Choosing operators to bound an ionization energy: the π electrons of the cation [CH2+]N(O)F

The cation CH₃FNO⁺ (SMILES [CH2+]N(O)F). Bond lengths in Å: C–N 1.26. We keep 6 electrons in 4 localized RHF/6-31G orbitals, and freeze the other 26. Filled in the mean field: 1 = p(F), 2 = π(C–N), 3 = p(O). Empty: 4 = π*(C–N).

Let a_p and b_p remove an up and a down electron from orbital p, and E_pq = a_p†a_q + b_p†b_q. Then H = Σ h_pq E_pq + ½ Σ (pq|rs) (E_pq E_rs − δ_qr E_ps) is defined by these rounded integrals, with h_pq = h_qp and (pq|rs) = (qp|rs) = (rs|pq). Any others are set to zero. That can drop small repulsion integrals. With that and the rounding, this H is only a model of the active space. Energies are in millihartree.
h11 = −2965, h22 = −2710, h33 = −2688, h44 = −2051, h12 = −113, h13 = 6, h14 = −54, h23 = −161, h24 = 346, h34 = −59
(11|11) = 917, (11|22) = 315, (11|33) = 230, (11|44) = 273, (22|22) = 578, (22|33) = 320, (22|44) = 496, (33|33) = 767, (33|44) = 290, (44|44) = 524
(12|12) = 3, (14|14) = 12, (23|23) = 6, (24|24) = 144, (34|34) = 29
(11|12) = 7, (11|13) = −6, (11|14) = 77, (11|23) = 8, (11|24) = −60, (11|34) = −5, (22|12) = 4, (22|13) = 2, (22|14) = −15, (22|23) = 9, (22|24) = −100, (22|34) = −27, (33|12) = 4, (33|13) = −5, (33|14) = −4, (33|23) = 20, (33|24) = −60, (33|34) = 99, (44|12) = −7, (44|13) = 4, (44|14) = −25, (44|23) = −10, (44|24) = 14, (44|34) = −41
(12|23) = 2, (12|24) = −13, (12|34) = 2, (13|24) = 2, (13|34) = −2, (14|23) = 2, (14|24) = −11, (14|34) = 4, (23|24) = −24, (23|34) = 5, (24|34) = −19

Let E₁ be the lowest energy of this finite-basis H for 6 electrons with total spin 0 (sector 1), and E₂ that for 5 electrons with total spin 1/2 (sector 2), in the same orbitals. To bound E₂ − E₁ we need both energies from both sides. ⟨H⟩ is linear in the moments γ_pq = ⟨E_pq⟩ and Γ(pq|rs) = ⟨E_pq E_rs⟩ − δ_qr γ_ps, the spin-free one- and two-electron reduced density matrices (RDMs). As H is real, we can take the state to be real, with γ_pq = γ_qp and Γ(pq|rs) = Γ(rs|pq) = Γ(qp|sr). Minimizing ⟨H⟩ over all values of the moments that meet a chosen set of necessary conditions is a semidefinite program, and gives a lower bound (the variational 2-RDM method, or bootstrap).

Our operators are the excitations E_pq, the triplet excitations M_pq = √6 b_p†a_q, the singlet pairs S_pq = b_q a_p + b_p a_q, the triplet pairs T_pq = √6 a_q a_p, the hole pairs S† and T†, and c_p = √2 a_p and c†. The square roots only clear fractions. Averaging a state over all directions of its spin leaves γ and Γ unchanged, so we always do so, for trial states too. Then γ and Γ determine the averages of our operators' products. Normal ordering gives
⟨S_pq†S_rs⟩ = Γ(pr|qs) + Γ(ps|qr)
For holes, add 2δ_pq w_rs + 2δ_rs w_pq − δ_ps w_rq − δ_rq w_ps to each Γ(pq|rs), where w = δ − γ.

The N-representability conditions that we impose are:
- Sum rules, two for the number of electrons and one for the total spin: in sector 1, Σ γ_pp = 6, Σ_r Γ(pq|rr) = 5γ_pq and Σ_r Γ(pr|rq) = −γ_pq, and in sector 2, Σ γ_pp = 5, Σ_r Γ(pq|rr) = 4γ_pq and Σ Γ(pq|qp) = −4.
- Box bounds: 0 ≤ γ_pp ≤ 2, 0 ≤ Γ(pp|qq) ≤ 4, and any other γ is within ±1 and Γ within ±2.
- ⟨A†A⟩ ≥ 0 for each single operator A above.
- The square O†O has ⟨O†O⟩ ≥ 0 for every real combination O of the operators in a chosen basis, so that their moment matrix ⟨A†B⟩ is positive semidefinite. It has a block for each type of operator, and the constant 1 counts as type E. Complete blocks give the P (S, T), Q (S†, T†) and G (E, M) conditions. With only two holes, as in sector 1, Q alone would already be exact.

This H is small enough to diagonalize, so we do that first. To make a trial state for each sector, we take the main kets of its exact lowest state, and optimize and round their amplitudes. Each trial state, which we don't normalize, gives an upper bound. In its kets, pq creates the singlet pair a_p†b_q† + a_q†b_p†, pp creates a_p†b_p†, and a lone p creates a_p†.
ψ₁ = 200|11 22 33⟩ − 36|11 33 44⟩ − 10|11 23 44⟩ + 7|11 24 33⟩ − 6|12 33 44⟩ − 5|11 22 44⟩ − 2|11 22 34⟩ + 2|13 22 44⟩ − 2|22 33 44⟩
Its energy is U₁ ≈ −11051.332, and its correlation energy, counted from its first ket, is 29. The orbitals hold 2.00, 1.93, 1.99 and 0.08 electrons.

ψ₂ = 100|11 22 3⟩ − 88|11 33 2⟩ + 32|22 33 1⟩ + 11|11 33 4⟩ + 10|11 22 4⟩ − 9|11 44 3⟩ − 7|11 24 3⟩ + 2|22 33 4⟩ − 2|24 33 1⟩ − 2|33 44 1⟩ + |11 44 2⟩ − |12 44 3⟩
Its energy is U₂ ≈ −10325.736, and its correlation energy, counted from the determinant of its most occupied natural orbitals, is 9.6. The orbitals hold 1.95, 1.57, 1.46 and 0.03 electrons, each rounded separately. We also solve each sector with complete blocks beforehand, and use those bounds and the exact energies to decide when to stop.

Each sector's gap is its U minus its lower bound, a gain is a rise of that bound, and the window on E₂ − E₁ is the sum of the two gaps. We use one basis for both sectors. We start with these operators in the basis:
Complete blocks: E, M, S, T
The bounds are then −11052.769 and −10338.29.

At each step we look for single operators or groups of up to three that would rule out either sector's minimizer, and shortlist them by cheap estimates that use the trial states. We try each candidate by solving both sectors again, and keep the one that narrows the window most per operator. Those that we show or work through are picked afterwards: the winner, the best for each sector alone, and a sample that favours the better ones. We give each with the lowest eigenvalue that its block would have at each sector's minimizer. It can gain only where that is negative. Choices are made before rounding, and ties or very near ties are broken arbitrarily. Gains, losses and computed bounds follow from the rounded gaps, so a very small gain or loss shows as zero. Moments, matrix entries, weights and other diagnostics are each rounded from unrounded values, so they can disagree in the last digits, or show as zero when small. Numbers are computed in floating point unless they are called proved. Proved bounds are rounded outwards, and their differences come from the printed numbers. By the minimizer we mean the optimal moments, taken near their analytic centre if they aren't unique.

The dual solution is a certificate: it writes ⟨H⟩ as the bound plus nonnegative terms, such as weighted squares. A term's slack is its value in ψ, so the slacks add up to the gap and show where the bound, or ψ, falls short. In a tight certificate, an operator's square can therefore have a large weight only if the operator nearly annihilates ψ. A certificate's split into squares isn't unique, so squares that we quote in different places can come from different splits.

Step 1. The gaps are 1.437 and 12.55. We try 15 candidates, and show 9.
The minimizer in sector 2 has Γ(33|33) = 0.854 (0.93 in ψ₂), γ34 = 0.089 (0.03 in ψ₂; coefficient −118 in ⟨H⟩, counting every term with this moment), γ33 = 1.427, γ44 = 0.06, Γ(33|34) = −0.028, Γ(33|44) = 0.06 and Γ(34|43) = −0.03. For O = S33† + 0.4 S34†,
⟨O†O⟩ = [4 − 4γ33 + 2Γ(33|33)] + 0.16[2 − γ33 − γ44 + Γ(33|44) + Γ(34|43)] + 0.8[2Γ(33|34) − 2γ34] = 0.000 + 0.087 − 0.187 = −0.100, against 0.022 in ψ₂.
add | eigenvalue in sector 1 | in sector 2 | gain in sector 1 | in sector 2
S14†, S22† | −0.000009 | −0.029 | 0.001 | 1.32
S22†, S24†, S33† | −0.014 | −0.11 | 0.548 | 7.51
S22†, S33†, S34† | −0.0079 | −0.12 | 0.540 | 8.47
S22†, S33†, S44† | −0.040 | −0.027 | 1.144 | 0.81
S22†, S34† | 0.0007 | −0.031 | 0.000 | 1.11
S22†, S44† | −0.012 | −0.024 | 0.886 | 0.80
S24†, S33† | −0.013 | −0.077 | 0.470 | 7.25
S33†, S34† | −0.0078 | −0.087 | 0.536 | 8.44
S33†, S44† | −0.011 | −0.000007 | 0.943 | 0.00
We keep S33† and S34†. To see why S33† and S34† go together, note that S33†|11 22 4⟩ = −2 S34†|11 22 3⟩. These kets have amplitudes 10 and 100 in ψ₂, so they cancel in S33† + 0.2 S34†. Its square averages to 0.00023 in ψ₂, against 0.021 for S33† alone. The new certificate in sector 2 has S34† in the square of S33† + 0.22 S34†, with weight 164, and its cross terms with S34† supply 147 of the coefficient 198 of Γ(33|34) in ⟨H⟩.

Step 2. The gaps are 0.901 and 4.11. We try 16 candidates, and show 8.
The minimizer in sector 1 has Γ(34|34) = −0.09 (−0.05 in ψ₁; coefficient 29 in ⟨H⟩). For A = S33† and B = S44†,
⟨A†A⟩ = 4 − 4γ33 + 2Γ(33|33) = 0.000
⟨A†B⟩ = 2Γ(34|34) = −0.17, ⟨B†B⟩ = 4 − 4γ44 + 2Γ(44|44) = 3.83
So O = A + 0.04B has ⟨O†O⟩ = −0.0075, against 0.00086 in ψ₁.
add | eigenvalue 1 | eigenvalue 2 | gain 1 | gain 2
S11† | −0.0018 | −0.026 | 0.040 | 1.16
S11†, S22†, S44† | −0.035 | −0.043 | 0.839 | 1.49
S12† | −0.00013 | −0.014 | 0.004 | 0.20
S23† | −0.00028 | −0.0093 | 0.009 | 0.33
S24† | −0.0024 | −0.0010 | 0.069 | 0.02
S44† | −0.0076 | −0.00011 | 0.618 | 0.01
T14†, T24† | −0.0010 | −0.0042 | 0.018 | 0.08
T14†, T24†, T34† | −0.0014 | −0.011 | 0.056 | 0.40
We keep S11†, which puts a singlet pair into p(F). Note that S11†|22 33 4⟩ = −2 S34†|11 22 3⟩. These kets have amplitudes 2 and 100 in ψ₂, so they cancel in S11† + 0.04 S34†. Its square averages to 0.000012 in ψ₂, against 0.00083 for S11† alone. The new certificate in sector 2 has S11† in the square of S11† + 0.07 S34† + …, with weight 160.

Step 3. The gaps are 0.861 and 2.945. We try 14 candidates, and show 6.
The minimizer in sector 1 has Γ(34|34) = −0.09 (−0.05 in ψ₁; coefficient 29 in ⟨H⟩). For A = S33† and B = S44†,
⟨A†A⟩ = 4 − 4γ33 + 2Γ(33|33) = 0
⟨A†B⟩ = 2Γ(34|34) = −0.17, ⟨B†B⟩ = 4 − 4γ44 + 2Γ(44|44) = 3.83
So O = A + 0.04B has ⟨O†O⟩ = −0.0075, against 0.00086 in ψ₁.
add | eigenvalue 1 | eigenvalue 2 | gain 1 | gain 2
S13†, S23†, S44† | −0.012 | −0.019 | 0.802 | 0.846
S14† | −0.0010 | −0.0066 | 0.042 | 0.356
S22†, S44† | −0.036 | −0.017 | 0.799 | 0.326
S23† | −0.00029 | −0.010 | 0.011 | 0.253
S44† | −0.0090 | −0.0032 | 0.732 | 0.244
T14†, T24† | −0.0010 | −0.0030 | 0.016 | 0.046
We keep S44†, which puts a singlet pair into π*(C–N). Note that S33†|11 22 44⟩ = S44†|11 22 33⟩. These kets have amplitudes −5 and 200 in ψ₁, so they cancel in S33† + 0.025 S44†. Its square averages to 0 in ψ₁, against 0.0024 for S33† alone. The new certificate in sector 1 has S44† in the square of S33† + 0.44 S11† + 0.31 S34† + 0.03 S44†, with weight 162, and its cross terms with S44† supply 18 of the coefficient 29 of Γ(34|34) in ⟨H⟩.

Step 4. The gaps are 0.129 and 2.701. We try 14 candidates, and show 5.
The minimizer in sector 2 has Γ(33|34) = −0.06 (−0.03 in ψ₂; coefficient 198 in ⟨H⟩) and Γ(23|33) = 0.456 (0.463 in ψ₂; coefficient 40 in ⟨H⟩). For A = S33†, B = S23† and C = S34†,
⟨A†A⟩ = 4 − 4γ33 + 2Γ(33|33) = 0.027
⟨A†B⟩ = −2γ23 + 2Γ(23|33) = −0.0117, ⟨B†B⟩ = 2 − γ22 − γ33 + Γ(22|33) + Γ(23|32) = 0.009
⟨A†C⟩ = −2γ34 + 2Γ(33|34) = −0.119, ⟨B†C⟩ = −γ24 + Γ(23|34) + Γ(24|33) = 0.009, ⟨C†C⟩ = 2 − γ33 − γ44 + Γ(33|44) + Γ(34|43) = 0.53
So O = A + 0.7B + 0.2C has ⟨O†O⟩ = −0.0089, against 0.0041 in ψ₂.
add | eigenvalue 1 | eigenvalue 2 | gain 1 | gain 2
S13† | −0.0013 | −0.0089 | 0.069 | 0.376
S13†, S22† | −0.0078 | −0.015 | 0.071 | 0.473
S23† | −0.000018 | −0.010 | 0.001 | 0.275
T14†, T24† | −0.00039 | −0.0019 | 0.013 | 0.019
T24†, T34† | −0.00021 | −0.010 | 0.015 | 0.237
We keep S13†, which puts a singlet pair into p(F) and p(O). Since S13† puts an electron into the nearly full p(F), it nearly annihilates ψ₂, and its square averages to only 0.0001 there. The new certificate in sector 2 has S13† in the square of S13† − 0.33 S11† − 0.13 S33† − 0.08 S34† + …, with weight 80.

Step 5. The gaps are 0.060 and 2.325. We try 11 candidates, and show 6.
The minimizer in sector 2 has Γ(11|11) = 1.877 (1.891 in ψ₂) and Γ(12|14) = 0.0124 (0.0092 in ψ₂; coefficient 0 in ⟨H⟩). For A = S24†, B = S11†, C = S34† and D = S44†,
⟨A†A⟩ = 2 − γ22 − γ44 + Γ(22|44) + Γ(24|42) = 0.412
⟨A†B⟩ = 2Γ(12|14) = 0.0248, ⟨B†B⟩ = 4 − 4γ11 + 2Γ(11|11) = 0.002
⟨A†C⟩ = −γ23 + Γ(23|44) + Γ(24|43) = −0.4616, ⟨B†C⟩ = 2Γ(13|14) = −0.0253, ⟨C†C⟩ = 2 − γ33 − γ44 + Γ(33|44) + Γ(34|43) = 0.532
⟨A†D⟩ = −2γ24 + 2Γ(24|44) = 0.243, ⟨B†D⟩ = 2Γ(14|14) = −0.039, ⟨C†D⟩ = −2γ34 + 2Γ(34|44) = 0.015, ⟨D†D⟩ = 4 − 4γ44 + 2Γ(44|44) = 3.91
So O = A − 0.9B + 0.8C − 0.07D has ⟨O†O⟩ = −0.014, against 0.0053 in ψ₂.
add | eigenvalue 1 | eigenvalue 2 | gain 1 | gain 2
S12† | −0.000017 | −0.0094 | 0.001 | 0.106
S14† | −0.000033 | −0.0072 | 0.003 | 0.229
S22† | −0.00012 | −0.011 | 0.002 | 0.097
S24† | −0.00024 | −0.0067 | 0.003 | 0.264
T12†, T13† | −0.000017 | −0.0047 | 0.001 | 0.170
T13†, T24† | −0.00018 | −0.00022 | 0.000 | 0.008
We keep S24†, which puts a singlet pair into π(C–N) and π*(C–N). The operator S24† + 0.9 S34† puts an electron into the combination of orbitals φ2 + 0.9φ3 (where φ_p is orbital p), which already holds 1.98 electrons. So its square averages to only 0.018 in ψ₂, against 0.42 for S24† alone. The new certificate in sector 2 has S24† in the square of S24† + 0.91 S34† + 0.22 S33† − 0.07 S11† + …, with weight 58, and its cross terms with S24† supply −105 of the coefficient −322 of γ23 in ⟨H⟩.

With 6 operators added, the gaps are 0.057 and 2.061. We stop here, because little is left to gain in this way. Complete blocks would leave 0.057 and 1.391. This is what each of the earlier choices is now worth:
operators | loss in sector 1 if removed | in sector 2
S33†, S34† | 1.161 | 9.30
S11† | 0.182 | 1.64
S44† | 0.674 | 0.576
S13† | 0.059 | 0.377

The sum-of-squares certificate for the conditions that we chose, rounded to rational numbers and verified in exact arithmetic, proves E₁ ≥ −11051.390. These are some of its main squares:
weight | operator | slack
137 | M24 + 0.32 M34 + 0.17 M22 − 0.15 M42 + … | 0.004
119 | M33 + 0.65 M44 + 0.65 M22 + 0.49 M13 + … | 0.016
61 | M34 + 0.52 M44 + 0.48 M22 + 0.28 M13 + … | 0.005
50 | E34 − 0.87 E24 + 0.34 E14 − 0.22 E42 + … | 0.005
The operator M24 + 3.4 M34 puts an electron into the combination of orbitals φ2 + 3.4φ3, which already holds 2.00 electrons. So its square averages to only 0.0077 in ψ₁, against 0.21 for M24 alone.

The sum-of-squares certificate for the conditions that we chose, rounded to rational numbers and verified in exact arithmetic, proves E₂ ≥ −10327.798. These are some of its main squares:
weight | operator | slack
88 | M24 + 0.48 M34 − 0.26 M44 − 0.23 M12 + … | 0.51
64 | S24 + 0.7 S44 − 0.43 S34 − 0.3 S23 + … | 0.11
57 | S24† + 0.87 S34† − 0.07 S44† | 0.27
11 | M12 + 0.85 M22 + 0.61 M13 + 0.42 M32 + … | 0.05
Note that M24|11 33 4⟩ = M12|22 33 1⟩. These kets have amplitudes 11 and 32 in ψ₂, so they cancel in M24 − 0.34 M12. Its square averages to 0.028 in ψ₂, against 0.046 for M24 alone.

With the trial states, we have proved −11051.390 ≤ E₁ ≤ −11051.332 and −10327.798 ≤ E₂ ≤ −10325.736, and so 723.534 ≤ E₂ − E₁ ≤ 725.654. In particular, sector 1 is the lower. This holds for this rounded H, and is not a bound for the real molecule. Our earlier diagonalization gave E₂ − E₁ ≈ 725.463.